Weighted cluster bounds for the attractive Hubbard model on the face-centred cubic lattice at n = 1

Spin-½ electrons move on an infinite three-dimensional lattice. The bond vectors, in the lattice basis, are (1,0,0), (0,1,0), (0,0,1), (1,0,−1), (1,−1,0), (0,1,−1). Each site has twelve bonds.

  H = −Σ_bonds t T_ij + Σ_sites U d_i,

with T_ij = Σ_σ (c†_iσ c_jσ + h.c.), n_i = n_i↑ + n_i↓ and d_i = n_i↑ n_i↓. Here t = 1 and U = −2. There is n = 1 electron per site, and e is the ground-state energy per site. How well do clusters of 2 to 8 sites, and stars, bound e from below?

Bounds are rounded outwards (lower ones down, upper ones up), and levels are rounded down unless marked “about”. Unless stated otherwise, gaps and percentages come from the printed numbers.

Single bonds. Sharing each site's terms equally among its bonds writes H as a sum of two-site operators h.
  6 per cell: h = −T_12 − (1/6)(d_1 + d_2). Its covalent and even ionic singlets form [[0, −2], [−2, −1/6]]. With N = 0 to 4 electrons the lowest levels are 0, −1, −1/12 − (1/12)√577 ≥ −2.0851, −7/6 and −1/3.
A bond holds N = 2 on average, and that level lies on the levels' lower convex hull, so e ≥ 6 × [−2.0851] = −12.5106.

Stars. Give each site its own terms, with μ = −1, and half of each of its bonds. Its neighbours then enter through a single orbital 2, with hopping ½√(Σt²).
  Σt² = 12 × 1², so h = −√3 T_12 − 2 d_1 + n_1, with lowest levels 0, 0.5 − 0.5√13 ≥ −1.3028, −3, 0.5 − 0.5√13 ≥ −1.3028 and 0 for N = 0 to 4.
So e ≥ −3.0000 − 1 = −4.0000.

Upper bounds come from trial states. Uncorrelated sites, filled at random so as to minimize just the on-site terms, have energy −1. A Hartree–Fock state with no appreciable local spins and about equal densities on all sites gives e ≤ −3.1132. Separate rods holding 13/24 of the bonds, in matrix-product states of bond dimension 50, give e ≤ −2.4050. A gap is the distance from a lower bound to −3.1132, relative to the energy −1 + 3.1132 = 2.1132 gained over the uncorrelated sites.

Anderson's clusters. Averaging a ground state over the lattice's symmetries keeps its energy and gives equivalent terms equal means. So if a cluster operator h has the same total coefficient, for each type of term, as one cell of H − μ Σ n_i, then e − μ = ⟨h⟩, which is at least the lowest level λ of h over all sectors of particle number and Sᶻ. Each bound has its own best μ, and a cluster's means refer to a mixture of the lowest states of h with the right density. The table gives the lower bound on e when each total is shared equally, and when the shares are optimized. Sites are named by position, so 100 is the site at (1,0,0).
row | sites | shape | bonds | largest sector | equal weights | optimized | gap | seconds
(a) | 000 001 010 | triangle | 3 | 9 | −6.6749 | −6.6749 | 169% | <0.1
(b) | 000 001 010 100 | complete graph | 6 | 36 | −4.7579 | −4.7579 | 78% | <0.1
(c) | 010 011 100 101 110 | four triangles | 8 | 100 | −5.4704 | −5.0608 | 92% | 0.1
(d) | 001 002 010 011 101 | five triangles | 8 | 100 | −5.4036 | −4.7157 | 76% | 0.2
(e) | 001 010 011 100 101 110 | eight triangles | 12 | 400 | −4.6329 | −4.6329 | 72% | 0.1
(f) | 011 012 021 101 110 111 | eight triangles | 11 | 400 | −4.8411 | −4.6328 | 72% | 0.3
(g) | 001 002 010 011 100 101 110 | eleven triangles | 15 | 1225 | −4.8576 | −4.5913 | 70% | 0.9
(h) | 011 012 020 021 101 110 111 | ten triangles | 14 | 1225 | −5.0743 | −4.5997 | 70% | 2
(i) | 002 003 011 012 101 102 110 111 | 14 triangles | 18 | 4900 | −4.7972 | −4.4718 | 64% | 3
(j) | 010 011 012 020 021 101 110 111 | 13 triangles | 17 | 4900 | −4.9826 | −4.5566 | 68% | 9
With equal weights (c), (d), (f), (g), (h), (i) and (j) each lose to some smaller cluster. Optimized, (g) with 7 sites beats every equal-weight row. No row reaches the star bound.

Number the sites as listed, from 1. Row (c) has bonds 12 13 15 24 25 34 35 45. Its optimized weights, at μ = −0.02, round to
  h = −3.31(T_12 + T_13 + T_24 + T_34)/4 − 2.69(T_15 + T_25 + T_35 + T_45)/4 − 1.11(d_1 + d_2 + d_3 + d_4)/4 − 0.89 d_5 + 0.48(n_1 + n_2 + n_3 + n_4)/4 − 0.46 n_5.
With 0, 1, 2, … electrons the lowest levels are about 0.00, −2.45, −5.032, −4.96, −5.040, −4.96, −5.041, −4.94, −5.028, −3.46, −1.96. The proved minimum gives e ≥ −5.0412 − 0.02 = −5.0612. A separate certificate, not shown, has less rounded coefficients, and its own minimum over all particle numbers gives −5.0608.

Row (d) has bonds 12 13 14 15 24 25 34 45. Its optimized weights, at μ = 2.6, round to
  h = −3.93(T_12 + T_15 + T_24 + T_45)/4 − 0.15(T_13 + T_34)/2 − T_14 − 0.92 T_25 − 1.31(d_1 + d_4)/2 − 0.75(d_2 + d_5)/2 + 0.06 d_3 − 1.2(n_1 + n_4)/2 − 1.39(n_2 + n_5)/2 − 0.01 n_3.
The levels are about 0.00, −3.57, −7.284, −7.315, −7.314, −7.310, −7.318, −7.297, −7.314, −7.274, −7.20. The proved minimum gives e ≥ −7.3180 + 2.6 = −4.7180. A separate certificate with less rounded coefficients gives −4.7157.

Row (f) has bonds 12 13 14 15 16 23 26 36 45 46 56. Its optimized weights, at μ = 1.1, round to
  h = −4.86(T_12 + T_13 + T_14 + T_15 + T_26 + T_36 + T_46 + T_56)/8 − 0.8 T_16 − 0.34(T_23 + T_45)/2 − 1.54(d_1 + d_6)/2 − 0.46(d_2 + d_3 + d_4 + d_5)/4 − 0.7(n_1 + n_6)/2 − 0.4(n_2 + n_3 + n_4 + n_5)/4.
The levels are about 0.00, −2.48, −5.14, −5.42, −5.733, −5.701, −5.735, −5.702, −5.729, −5.694, −5.718, −4.93, −4.20. The proved minimum gives e ≥ −5.7355 + 1.1 = −4.6355. A separate certificate with less rounded coefficients gives −4.6328.

Row (i) has bonds 12 13 14 15 16 24 26 34 35 37 38 46 48 56 57 58 68 78. In its certificate, at μ = 0.18, h is the sum over rows of the coefficient times the average of the operators.
operators | equal share | mean at equal shares (uncertified) | optimized coefficient, rounded
T_ij, total −6:
  T_12, T_24, T_26, T_37, T_57, T_78 | 1/3 | 0.94 | −1.52
  T_13, T_15, T_34, T_48, T_56, T_68 | 1/3 | 0.90 | −1.82
  T_14, T_16, T_35, T_38, T_46, T_58 | 1/3 | 0.27 | −2.66
d_i, total −2:
  d_1, d_3, d_4, d_5, d_6, d_8 | 3/4 | 0.34 | −2.03
  d_2, d_7 | 1/4 | 0.10 | 0.03
n_i, total −0.18:
  n_1, n_3, n_4, n_5, n_6, n_8 | 3/4 | 1.14 | 0.07
  n_2, n_7 | 1/4 | 0.59 | −0.25
The levels are about 0.00, −1.61, −3.27, −3.95, −4.646, −4.646, −4.651, −4.653, −4.653, −4.649, −4.650, −4.47, −4.30, −3.75, −3.33, −2.78, −2.36. The proved minimum gives e ≥ −4.6528 + 0.18 = −4.4728. A separate certificate with less rounded coefficients gives −4.4718. Equal weights let ⟨T_12⟩ exceed ⟨T_14⟩ by 0.67, and the optimum brings both to about 0.64.

Reweighting (i) gains 0.3254, or 19% of its gap at equal weights. By the unrounded bounds of separate runs, reweighting only T_ij gives 94% of that gain, only n_i gives 40% and only d_i gives 34%. Reweighting all but T_ij gives 42%, all but n_i gives 96% and all but d_i gives 95%.

The gap 1.3586 of (i) splits among the terms of H by the difference of their uncertified means:
term | coefficient per site | mean in the bound | in the best trial state | part of the gap
T_ij | −6 | 0.6442 | 0.4355 | 1.252
d_i | −2 | 0.3033 | 0.2500 | 0.107

Result: −4.0000 ≤ e ≤ −3.1132, a gap of 42%. The lower bound comes from the stars, as worked above.